A strict-correlation bound on the ground state of two electrons hopping on 7 sites of a diamond lattice

A finite lattice model has two spin-polarized electrons, at most one per site. With coordinates in units of 1/√3, the sites are A (0,1,0), B (1,0,1), C (3,2,1), D (2,1,2), E (3,0,3), F (4,1,4), G (3,2,5). The screened pair energy 200 exp(−r/3)/r is rounded to w = 143, 71, 55, 40, 34, 28, 21, 19 at squared distances r² = 1, 8/3, 11/3, 16/3, 19/3, 8, 32/3, 35/3. A uniform field, adding 7 per unit of the first coordinate, gives the rounded site energies v = A 0, B 7, C 21, D 14, E 21, F 28, G 21. With n_i counting the particles on site i, the Hamiltonian is Ĥ = T + Σ v_i n_i + W, where W is the total repulsion and T hops with amplitude −t = −8 along the bonds AB, BD, CD, DE, EF, FG. E₀ is its lowest eigenvalue.

Bounds are rounded outwards (lower ones down, upper ones up). Gaps come from the printed numbers.

The pair energies are
    B  C   D   E   F   G
A 143 55  71  34  21  19
B     71 143  71  34  28
C        143  71  55  40
D            143  71  55
E                143  71
F                    143

Upper bounds. Without hopping, the best configuration (list of occupied sites) is AG, with repulsion 19 and site energy 21, so E₀ ≤ 40. A trial vector from diagonalizing 21 states gives E₀ ≤ 31.163, with ⟨n⟩ = A 0.86, B 0.14, C 0.0001, D 0.004, E 0.04, F 0.30, G 0.66. Gaps are relative to the 8.837 that hopping gains.

Lower bounds. For any potential u, Ĥ = (T + Σ (v_i + u_i) n_i) + (W − Σ u_i n_i). The first part describes free fermions, and is at least the sum of its lowest filled levels, which are rounded down here. The second is classical, and is at least its minimum over the 21 configurations.
1. Take u = 0. The filled levels sum to −6.656 + 3.278 = −3.378. The classical minimum is 19, at AG. So E₀ ≥ 15.622 (gap 176%).
2. Take u = −v, which leaves bare hopping. The filled levels sum to −15.757 − 10.285 = −26.042. The classical minimum is 19 + 21 = 40, at AG. So E₀ ≥ 13.958 (gap 195%).
3. Take the mean field of the trial occupations, Σ_{j≠i} w_ij ⟨n_j⟩, rounded and shifted: u = (0, 114, 63, 103, 89, 82, 25). The filled levels sum to −0.530 + 45.000 = 44.470. The classical minimum is 34 − 196 = −162, at BF. So E₀ ≥ −117.530 (gap 1683%).
4. Maximize over u, which is Kohn–Sham theory with the strictly correlated functional, and round: u = (16, 25, 36, 52, 15, 2, 0). The filled levels sum to 12.482 + 15.355 = 27.837. The classical minimum is 55 − 52 = 3, at AC (tied with AD, AE, AF, AG, BG and DG). So E₀ ≥ 30.837 (gap 3.7%).

Before u is rounded, mixtures of the free ground states and of the classical minima share one density, A 0.83, B 0.16, C 0.0002, D 0.01, E 0.05, F 0.31, G 0.63 (uncertified; rounding makes them total 1.99). The determinant of the filled levels is itself a trial state, with energy at most 31.4. The gap of 0.326 has two sources: the trial vector lies 0.108 above step 4's sum of levels and 0.218 above its classical minimum. Eight of the vector's likeliest configurations are
configuration | repulsion W | Σu | W − Σu above its minimum | probability
AG | 19 | 16 | 0 | 0.559
AF | 21 | 18 | 0 | 0.259
BG | 28 | 25 | 0 | 0.101
AE | 34 | 31 | 0 | 0.039
BF | 34 | 27 | 4 | 0.036
DG | 55 | 52 | 0 | 0.0023
BE | 71 | 40 | 28 | 0.0022
AD | 71 | 68 | 0 | 0.0010

Changing the hopping, with u optimized anew and each gap relative to that hopping's gain:
t | E₀ ≥, with u = 0 | E₀ ≥, best u | E₀ ≤ | gap
3 | 24.6 | 38.4914 | 38.5034 | 0.80%
8 | 15.6 | 30.837 | 31.163 | 3.7%
30 | −47.8 | −26.45 | −22.16 | 6.9%
80 | −208.0 | −182.23 | −172.02 | 4.8%
300 | −923.2 | −893.41 | −880.33 | 1.4%